Choosing N-representability conditions beyond P, Q and G: 5 electrons in 7 orbitals of BAs⁻ at 1.54 Å

BAs⁻, with its nuclei 1.54 Å apart along z. We keep 5 electrons in 7 localized ROHF/def2-SVP orbitals of the doublet, and freeze the other 34. Filled in the mean field: 1 = sp(As), 2 = π(B–As). Half filled: 3 = sp(B). Empty: 4 = π*(B–As), 5 = outer π(B–As), 6 = outer σ(B–As), 7 = outer σ′(B–As). Outer orbitals lie beyond the valence shells.

H = Σ h_pq E_pq + ½ Σ (pq|rs)(E_pq E_rs − δ_qr E_ps), where E_pq = a_p†a_q + b_p†b_q, and a and b annihilate up and down electrons. Our bounds are for this finite model, defined by these rounded integrals, with h_pq = h_qp, (pq|rs) = (qp|rs) = (rs|pq) and all others zero. Repulsion integrals under 15 were replaced by their mean field. All energies are in millihartree.
h11 = −1515, h22 = −1327, h33 = −1143, h44 = −1062, h55 = −654, h66 = −745, h77 = −619, h13 = 6, h16 = 144, h17 = −81, h24 = 32, h25 = 211, h36 = −4, h37 = −151, h45 = 30, h67 = 16
(11|11) = 455, (11|22) = 308, (11|33) = 208, (11|44) = 294, (11|55) = 241, (11|66) = 378, (11|77) = 258, (22|22) = 357, (22|33) = 290, (22|44) = 347, (22|55) = 301, (22|66) = 302, (22|77) = 284, (33|33) = 473, (33|44) = 359, (33|55) = 291, (33|66) = 209, (33|77) = 326, (44|44) = 388, (44|55) = 310, (44|66) = 282, (44|77) = 312, (55|55) = 285, (55|66) = 243, (55|77) = 263, (66|66) = 345, (66|77) = 245, (77|77) = 281
(12|12) = 31, (13|13) = 15, (14|14) = 39, (16|16) = 58, (17|17) = 19, (24|24) = 84, (25|25) = 43, (26|26) = 35, (27|27) = 20, (34|34) = 33, (37|37) = 51, (45|45) = 36, (46|46) = 15, (47|47) = 26, (57|57) = 20
(11|13) = 38, (11|16) = −89, (11|17) = 36, (11|24) = −72, (11|25) = −51, (11|37) = 26, (22|16) = −18, (22|17) = 22, (22|25) = −62, (22|37) = 50, (22|45) = −16, (22|67) = 26, (33|13) = −44, (33|24) = 89, (33|25) = −47, (33|37) = 82, (33|45) = −44, (33|67) = 28, (44|13) = −16, (44|16) = −20, (44|24) = 46, (44|25) = −67, (44|37) = 75, (44|45) = −42, (44|67) = 25, (55|24) = 30, (55|25) = −41, (55|37) = 43, (55|45) = −19, (55|67) = 22, (66|13) = 25, (66|16) = −56, (66|17) = 30, (66|24) = −52, (66|25) = −40, (66|37) = 26, (77|16) = −19, (77|24) = 28, (77|25) = −45, (77|37) = 47, (77|45) = −21, (77|67) = 18
(12|14) = −30, (12|26) = 20, (12|47) = −16, (13|24) = −24, (14|26) = −24, (14|27) = −21, (14|57) = 18, (17|24) = −21, (23|34) = 16, (24|37) = 28, (24|45) = −36, (25|37) = −26, (26|27) = 17, (26|46) = −18, (34|47) = 18, (34|57) = −18, (37|45) = −27

How cheaply can we bound the energy E of the lowest doublet to within 0.3? The variational 2-RDM (two-electron reduced density matrix) lower bound, or bootstrap, is a semidefinite program. Its unknowns are the one- and two-body moments (expectation values), and it minimizes ⟨H⟩ under conditions that the true state meets. The moments that it finds, the minimizer, need not be those of any state. They can be taken real, and averaged over spin rotations and the changes of orbitals' signs that leave H unchanged. For an open shell, averaging over rotations makes the program smaller but the bound weaker. We start with the sum rules ⟨N⟩ = 5, ⟨E_pq N⟩ = 5⟨E_pq⟩ and ⟨S²⟩ = ¾, and with ⟨O†O⟩ ≥ 0 for every O that removes two electrons (the P condition), adds two (Q) or moves one (G). At each step we try further conditions, going on to larger ones, up to a limit, if none gains much. We shortlist them by their results, and from that list keep the cheapest that meets the target, or else the cheapest that gains at least nine tenths as much as the best.

For orbital 1, say, α1 = a1†a1, β1 = b1†b1, n1 = E11, m1 = 2 − n1, q1 = n1 − 1, S1 is its spin, and s1 and d1 project on single and double occupation. A configuration lists the number of electrons in each orbital. The upper bound comes from a trial state, here the lowest doublet eigenvector, at −3892.029. Its main configurations, with their weights rounded down, are 2210000 95.7%, 2012000 1.8%, 2111000 1.0%, 1111010 0.18%, 1121000 0.17%, 0210020 0.15%. Numbers are computed in floating point unless they are called proved. Proved bounds are rounded outwards. Unproved energies and gains can be off by 1 in their last digit, as we round them so that they add up. Working uses the printed numbers, an expectation value given without working uses the unrounded moments, and a 0 may be a small number rounded.

Step 1. P, Q and G give −3898.777, which leaves a gap of 6.748. We show a few of the moments, rounded, in units of 10⁻⁴. We mostly pick ones that differ a lot from the trial state's, or that a test below depends on.
moment | meaning | trial state | minimizer
m2 | holes in π(B–As) | 602 | 738
q3 | excess electrons in sp(B) | −5 | 33
m1m2 | holes in sp(As) times holes in π(B–As) | 56 | 165
n4n6 | electrons in π*(B–As) times electrons in outer σ(B–As) | 22 | 120
q3n7 | excess electrons in sp(B) times electrons in outer σ′(B–As) | −25 | −62
E61² | a pair from sp(As) to outer σ(B–As) | −806 | −1191
E31E42 | electrons from sp(As) to sp(B) and from π(B–As) to π*(B–As) | 573 | 980
Against the trial state, the minimizer changes the terms of H that move no electrons by +8.05. Among the others, it saves most on moving a pair from sp(As) to outer σ(B–As) (−2.23), then two electrons from sp(As) and π(B–As) to sp(B) and π*(B–As) (−1.95), then an electron from π(B–As) to π*(B–As) (−1.84).

Erdahl's T1 condition is ⟨O†O + OO†⟩ ≥ 0 for any sum O of products of three annihilators. The three-body terms cancel. T2 is like T1, but for products of a creator followed by two annihilators. The negative eigenvalues of the whole T1 matrix, over spin orbitals, add up to −977 in those units, with most weight on products of the orbitals 234 (16%), 126 (13%), 334 (10%) and 224 (10%). Those of T2 add up to −5802, led by 4†24 (5%), 4†34 (4%), 4†16 (3%) and 3†24 (3%).

To find the numbered tests, we scan thousands of simple inequalities at the minimizer, and pick a few that it breaks, favouring short ones with a large estimated gain. For contrast, we sometimes add one that it meets.

(1) X = α3 + β3 + α7 − 1 takes integer values, so X(X − 1) ≥ 0.
⟨½X(X − 1)⟩ = ⟨1 − α3 − β3 − α7 + α3β3 + α3α7 + β3α7⟩ = 10000 − 5016 − 5016 − 37 + 41 + 1 + 5 = −22, which is impossible. The trial state gives 13.5. Mixing in 22/35.5 ≈ 62% of the trial state would repair it, so alone it can close at most that much of the gap.

(2) X = q3 + n7, the electrons in sp(B) and outer σ′(B–As) less 1, takes integer values, so X² ≥ X.
⟨X⟩ = ⟨q3 + n7⟩ = 33 + 73 = 106
⟨X²⟩ = ⟨1 + n7 − s3 + 2 d7 + 2 q3n7⟩ = 10000 + 73 − 9952 + 2(15) + 2(−62) = 27
⟨½X(X − 1)⟩ = ½(27) − ½(106) = −39.5, which is impossible. The trial state gives 3.6.

T2′ extends T2 by letting each of its two squares add its own single annihilators, on any of the same orbitals, to O. Braces limit O to some orbitals. Three sets in braces give the orbitals for each of O's three factors. Doublet or quartet limits O to that spin. We can ask that a few orbitals have a positive reduced density matrix, with only the electron numbers and spins that the other orbitals can complete. Its higher moments are new unknowns, shared with any other condition on those orbitals.
A condition's cost is its number of Lagrange multipliers: one for an equation or inequality, and r(r + 1)/2 for each spin block with r rows, which makes 3724 for P, Q and G. Its least eigenvalue is that of its matrix at the current minimizer, in the moments' units, with a row for each distinct product of operators. Its gain is the rise in the bound when we add it and solve again. A density matrix has a row for each allowed state. Higher moments are chosen to make the least eigenvalue as large as possible, even where kept conditions share them.
To search for good orbitals for a type of condition, we estimate the gains of many choices, solve with up to three of the most promising, and list the best. Other candidates may just take the orbitals of a numbered test. In all we solve with 17 conditions, and list 8.
condition | cost | least eigenvalue | gain
(1) alone | 1 | – | 0.175
density matrix of {3,7} | 15 | −6.1 | 0.273
(2) for every choice of orbitals | 21 | – | 0.273
doublet T1 on {3}{2,3}{1,2,4,7} | 66 | −49 | 0.341
density matrix of {2,3,4} | 104 | −8.3 | 0.873
T1 on {2,3,4,7} | 220 | −70 | 0.736
T1 on {2,3}{3,4}{1,2,4,7} | 281 | −70 | 1.013
T2′ on {1,2,4}†{3}{2,3,4} | 297 | −100 | 0.975
We keep T1 on {2,3}{3,4}{1,2,4,7}, and the gap falls to 5.735.

Step 2.
moment | meaning | trial state | minimizer
d6 | outer σ(B–As) doubly occupied | 21 | 50
m1m2 | holes in sp(As) times holes in π(B–As) | 56 | 162
q3n5 | excess electrons in sp(B) times electrons in outer π(B–As) | −10 | −52
S3·S6 | spin correlation of sp(B) and outer σ(B–As) | 0 | 15
E61² | a pair from sp(As) to outer σ(B–As) | −806 | −1200

The negative eigenvalues of T1 add up to −534, led by 126 (14%), 224 (12%), 146 (9%) and 234 (7%). Those of T2 add up to −4355, led by 4†16 (4%), 1†12 (3%), 1†14 (3%) and 2†16 (3%).

(3) W = S2·S6 − S3·S6 vanishes unless outer σ(B–As) has an unpaired electron. If only orbital 2 has one too, W ≥ −¾, and if only 3 has, W ≥ −¼. If both have, W is 0 in the quartet and ±½√3 in the doublets. So, rounding down, W ≥ −⅞ s6.
⟨⅞ s6 + S2·S6 − S3·S6⟩ = ⅞(9) + (−15) − 15 ≈ −22.1, which is impossible. The trial state gives 6.3. So alone it can close at most 22.1/28.4 ≈ 78% of the gap.

(4) The spin of sp(B) can couple to outer σ(B–As) only while that holds one electron, and S3·S6 is −¾ in a singlet and ¼ in a triplet. So S3·S6 ≤ ¼ s6.
⟨¼ s6 − S3·S6⟩ = ¼(9) − 15 = −12.75, which is impossible. The trial state gives 5.9.

(5) X = α3 + β3 + α5 + β7 − 1 takes integer values, so X(X − 1) ≥ 0.
⟨½X(X − 1)⟩ = ⟨1 − α3 − β3 − α5 − β7 + α3β3 + α3α5 + β3α5 + α3β7 + β3β7 + α5β7⟩ = 10000 − 4997 − 4997 − 33 − 36 + 26 + 3 + 5 + 4 + 1 + 10 = −14, which is impossible. The trial state gives 10.8.

We solve with 42 conditions, and list 12. From a long list like this one we also drop some at random, but never the best of all.
condition | cost | least eigenvalue | gain
(3) alone | 1 | – | 0.063
(4) for every choice of orbitals | 42 | – | 0.059
T1 on {6}{2,4}{1,6,7} | 65 | −15 | 0.147
density matrix of {3,5,7} | 104 | −0.68 | 0.127
density matrix of {2,3,6} | 104 | −1.7 | 0.085
(5) for every choice of orbitals | 105 | – | 0.086
T2′ on {1,2,4}†{3}{2,3,4} | 297 | −26 | 0.225
T2′ on {1,2,4,6}†{1,4}{1,6} | 744 | −19 | 0.338
T1 on {1,2,4}{2,4,6,7}{2,3,4,6,7} | 1675 | −24 | 0.941
T1 on {1,2,3,4,6,7} | 2695 | −26 | 1.315
T2′ on {1,2,3,4,7}†{1,2,4}{1,2,3,4} | 4120 | −44 | 1.134
doublet T1 on {1,2,3,4}{1,3,6,7}{2,3,4,5,6,7} | 4465 | −26 | 1.565
We keep doublet T1 on {1,2,3,4}{1,3,6,7}{2,3,4,5,6,7}, and the gap falls to 4.170.

Step 3.
moment | meaning | trial state | minimizer
d6 | outer σ(B–As) doubly occupied | 21 | 39
m1m2 | holes in sp(As) times holes in π(B–As) | 56 | 171
m1n5 | holes in sp(As) times electrons in outer π(B–As) | 1 | 70
S6·S7 | spin correlation of outer σ(B–As) and outer σ′(B–As) | −2 | −3
E61² | a pair from sp(As) to outer σ(B–As) | −806 | −1071

The negative eigenvalues of T1 add up to −196, led by 224 (32%), 244 (11%), 227 (8%) and 116 (8%). Those of T2 add up to −3132, led by 4†16 (4%), 2†15 (4%), 2†16 (3%) and 5†27 (3%).

(6) The spin of outer σ(B–As) can't pair fully with π(B–As) and outer σ′(B–As) at once. They have spin j ≤ 1, and its product with a spin ½ is at least −(j + 1)/2. So S6·(S2 + S7) ≥ −s6.
⟨s6 + S2·S6 + S6·S7⟩ = 7 + (−13) + (−3) = −9, which is impossible. The trial state gives 6.6. So alone it can close at most 9/15.6 ≈ 58% of the gap.

We solve with 11 conditions, and list 7.
condition | cost | least eigenvalue | gain
(6) alone | 1 | – | 0.029
density matrix of {1,2,4,6} | 847 | −0.47 | 0.849
T2′ on {2,4,6,7}†{6}{1,3,4,7} | 1126 | −11 | 0.267
T1 on {2,4,6}{1,2,3,4,5,6}{1,3,4,5,6,7} | 4501 | −35 | 0.631
all of T1 | 6958 | −35 | 0.948
T2′ on {1,2,3,6,7} | 10455 | −15 | 0.621
quartet T2 | 10878 | −22 | 1.790
We keep quartet T2, and the gap falls to 2.380.

Step 4. The unit is now 10⁻⁵.
moment | meaning | trial state | minimizer
q3 | excess electrons in sp(B) | −49 | 127
m1m2 | holes in sp(As) times holes in π(B–As) | 563 | 1351
q3n5 | excess electrons in sp(B) times electrons in outer π(B–As) | −104 | −394
q3n7 | excess electrons in sp(B) times electrons in outer σ′(B–As) | −251 | −479
E61² | a pair from sp(As) to outer σ(B–As) | −8063 | −9313
Against the trial state, the minimizer changes the terms of H that move no electrons by +3.91. Among the others, it saves most on moving a pair from sp(As) to outer σ(B–As) (−0.73), then two electrons from sp(As) and π(B–As) to sp(B) and π*(B–As) (−0.71), then two electrons from π(B–As) and sp(B) to outer π(B–As) and outer σ′(B–As) (−0.68).

The negative eigenvalues of T1 add up to −659, led by 224 (53%), 116 (9%), 226 (5%) and 124 (4%). Those of T2 add up to −6559, led by 4†24 (5%), 4†34 (4%), 4†25 (3%) and 2†14 (2%).

(7) X = α3 + β3 + α5 + α7 + β7 − 1 takes integer values, so X(X − 1) ≥ 0.
⟨½X(X − 1)⟩ = ⟨1 − α3 − β3 − α5 − α7 − β7 + α3β3 + α3α5 + β3α5 + α3α7 + β3α7 + α3β7 + β3β7 + α5α7 + α5β7 + α7β7⟩ = 100000 − 50063 − 50063 − 293 − 304 − 304 + 438 + 46 + 50 + 18 + 46 + 46 + 18 + 73 + 61 + 77 = −154, which is impossible. The trial state gives 37. So alone it can close at most 154/191 ≈ 81% of the gap.

condition | cost | least eigenvalue | gain
(7) alone | 1 | – | 0.049
(7) for every choice of orbitals | 105 | – | 0.049
doublet T1 | 6328 | −194 | 0.230
all of T1 | 6958 | −194 | 0.230
T2′ on {1,2,3,4,5,7}†{2,3,4}{1,2,3,4,5} | 11076 | −234 | 0.569
T2 on {1,2,3,4,5,7} | 27531 | −197 | 0.655
We keep T2 on {1,2,3,4,5,7}, and the gap falls to 1.725.

Step 5. The unit is now 10⁻⁴.
moment | meaning | trial state | minimizer
m1 | holes in sp(As) | 106 | 131
m2 | holes in π(B–As) | 602 | 646
m1m2 | holes in sp(As) times holes in π(B–As) | 56 | 119
E42 | an electron from π(B–As) to π*(B–As) | 465 | 481
E61² | a pair from sp(As) to outer σ(B–As) | −806 | −896

The negative eigenvalues of T1 add up to −24, led by 224 (46%), 116 (20%), 226 (8%) and 126 (5%). Those of T2 add up to −257, led by 4†16 (7%), 6†46 (5%), 6†16 (5%) and 2†14 (5%).

(8) While outer σ(B–As) holds one electron, the other orbitals have spin 0 or 1, to make ½ in all. Then S6·S = ½(S² + S6² − (S − S6)²) is ¾ or −¼. So S6·S ≤ ¾ s6.
⟨S6·S⟩ = ⟨¾ s6 + S1·S6 + S2·S6 + S3·S6 + S4·S6 + S5·S6 + S6·S7⟩ = ¾(26) + 1 + (−13) + 5 + 4 + 0 + (−3) = 13.5
⟨¾ s6 − S6·S⟩ = ¾(26) − 13.5 = 6, so it holds. The trial state gives 16.6.

condition | cost | least eigenvalue | gain
(8) alone | 1 | – | 0.000
T2′ on {1,2,3,4,6,7}†{1,4,6}{1,2,4,6} | 5919 | −7.3 | 0.141
all of T1 | 6958 | −6.6 | 0.136
T2′ on {1,2,3,4,5,7}†{1,2,3,4,5,7}{1,2,3,4,6,7} | 51957 | −14 | 0.974
We keep T2′ on {1,2,3,4,5,7}†{1,2,3,4,5,7}{1,2,3,4,6,7}, and the gap falls to 0.751.

We stop here, as the conditions have grown too costly.

These five additions cost 95112, and fall short of the target. Leaving out each addition in turn would lose 0.000, 0.011, 0.054, 0.000 and 0.974. For comparison, P, Q and G would leave 3.222 with all of T1 at a cost of 6958, or 0.220 with all of T2′ at a cost of 74781.

For the member of the multiplet with Sz = S, which S₊ annihilates, instead of the average over rotations, P, Q and G alone would cost 10675 and leave an energy gap of 3.076.

For the conditions that we kept, the Lagrange multipliers write H as a constant plus terms with nonnegative expectation values (a sum-of-squares certificate, too long to print). Rounding them and the trial state, checking in exact arithmetic and rounding the result outwards proves −3892.781 ≤ E ≤ −3892.029.
Evaluating the certificate in the trial state shows where the remaining gap is, rounded so as to add up: 0.014 in P, 0.018 in Q, 0.131 in G, 0.017 in doublet T1 on {1,2,3,4}{1,3,6,7}{2,3,4,5,6,7}, 0.037 in quartet T2 and 0.534 in T2′ on {1,2,3,4,5,7}†{1,2,3,4,5,7}{1,2,3,4,6,7}. The other conditions have under 0.001 each.